Cutting pentalene into fragments: lower bounds in the Hubbard model

The molecule is C₈H₆, with the SMILES C1=CC2=CC=CC2=C1. Its eight carbons, numbered in that order, have one π orbital each, and the nine bonds are 1–2–…–8, 1–8 and 3–7. The Hamiltonian is H = −t Σ hᵢⱼ + U Σ nᵢ↑nᵢ↓, where hᵢⱼ = Σσ (c†ᵢσ cⱼσ + h.c.) hops along a bond. Here t = 1 and U = 3, so energies are in units of t.

We bound E₀, the lowest energy of this finite lattice model with eight π electrons, using interacting pieces of at most six atoms.

Bounds are rounded outwards (lower ones down, upper ones up), unless marked “about”. Gaps and percentages come from the printed numbers.

From above, the best determinant found, which breaks spin symmetry with |n↑ − n↓| up to 0.64, gives −4.911 and a Lanczos vector of spin 0 over 4900 determinants gives E₀ ≤ −5.665, with a hopping energy of −8.71. For a lower bound, put xᵢ = nᵢ − 1 and qᵢ = xᵢ²/2. Since Σxᵢ = 0, the on-site terms equal 3Σqᵢ, and any multiple μΣxᵢ can be subtracted. If H is cut into pieces, E₀ is at least the sum of their lowest eigenvalues, each taken over all electron numbers N and spins S (Anderson's bound).

Start with the bonds. Each term is shared equally among those of the nine pieces that contain it. Here μ = 0. Like pieces share a row.

piece | how many | N, S | energy ≥
−h₁₂ + (3/2)(q₁ + q₂) | 4 | 2, 0 | −1.3861
−h₂₃ + (3/2)q₂ + q₃ | 4 | 2, 0 | −1.4704
−h₃₇ + q₃ + q₇ | 1 | 2, 0 | −1.5616

So E₀ ≥ −4×1.3861 − 4×1.4704 − 1.5616 = −12.9876. The pieces' ground states disagree: ⟨q₃⟩ is 0.175 in {2, 3} but 0.189 in {3, 7} (the symmetry-averaged trial state has 0.138). Moving a little of a term to the piece where it contributes the higher energy raises the sum.

The next table tunes the shares, then adds a free-electron piece that spans the whole graph (its minimum is −Σ|one-electron levels|), and then lets overlapping pieces trade terms Sᵢ·Sⱼ, xᵢxⱼ and longer hops that cancel in the sum. Each entry has its own tuned μ.

pieces | how many | atoms in each | equal | tuned | free piece | trades | gap/hopping energy | seconds
bonds | 9 | 2 | −12.988 | −12.974 | −9.025 | −9.025 | 39% | 0.8
stars (an atom and its neighbours) | 8 | 3–4 | −8.061 | −7.283 | −7.229 | −7.049 | 16% | 1.3
connected triples | 12 | 3 | −8.696 | −8.061 | −7.617 | −7.397 | 20% | 1.5
pentagons | 2 | 5 | −6.590 | −6.590 | −6.534 | −6.361 | 8.0% | 1.2
connected sets of four | 18 | 4 | −8.777 | −7.055 | −7.023 | −6.439 | 8.9% | 4.0
bonds with all their neighbours | 9 | 4–6 | −7.990 | −6.958 | −6.932 | −6.148 | 5.5% | 11

For the bonds with all their neighbours, the three steps remove 44%, 1% and 34% of the equal shares' gap. Without the free piece, the tuned bonds do worse than simply dropping U, which gives about −10.46.

Here is a whole certificate on the pentagons, with the shares from the column “trades” rounded. Here μ = −0.15. Copies are images under the symmetries of H. A piece's slack is its mean in the symmetry-averaged trial state less its bound.

piece | copies | N, S | energy ≥ | slack
−(h₁₂ + h₁₈) − 0.75(h₂₃ + h₇₈) − 0.25(h₂₇ + h₃₈) − 0.45h₃₇ + 3(q₁ + q₂ + q₈) + 1.5(q₃ + q₇) + 0.15(x₁ + x₂ + x₈) + 0.05(x₃ + x₇) | 2 | 5, 1/2 | −2.467 | 0.249
−0.25(h₂₃ + h₃₄ + h₆₇ + h₇₈) + 0.25(h₂₇ + h₃₆ + h₃₈ + h₄₇) − 0.1h₃₇ + 0.05(x₃ + x₇) | 1 | free | −1.473 | 0.243

So E₀ ≥ −2×2.467 − 1.473 = −6.407. The slacks of all copies add up to 0.741, which is this certificate's gap up to rounding, and 67% of that lies in the piece on {1, 2, 3, 7, 8} and its image. The best entry in the table of all the cuts gives −6.148 ≤ E₀ ≤ −5.665.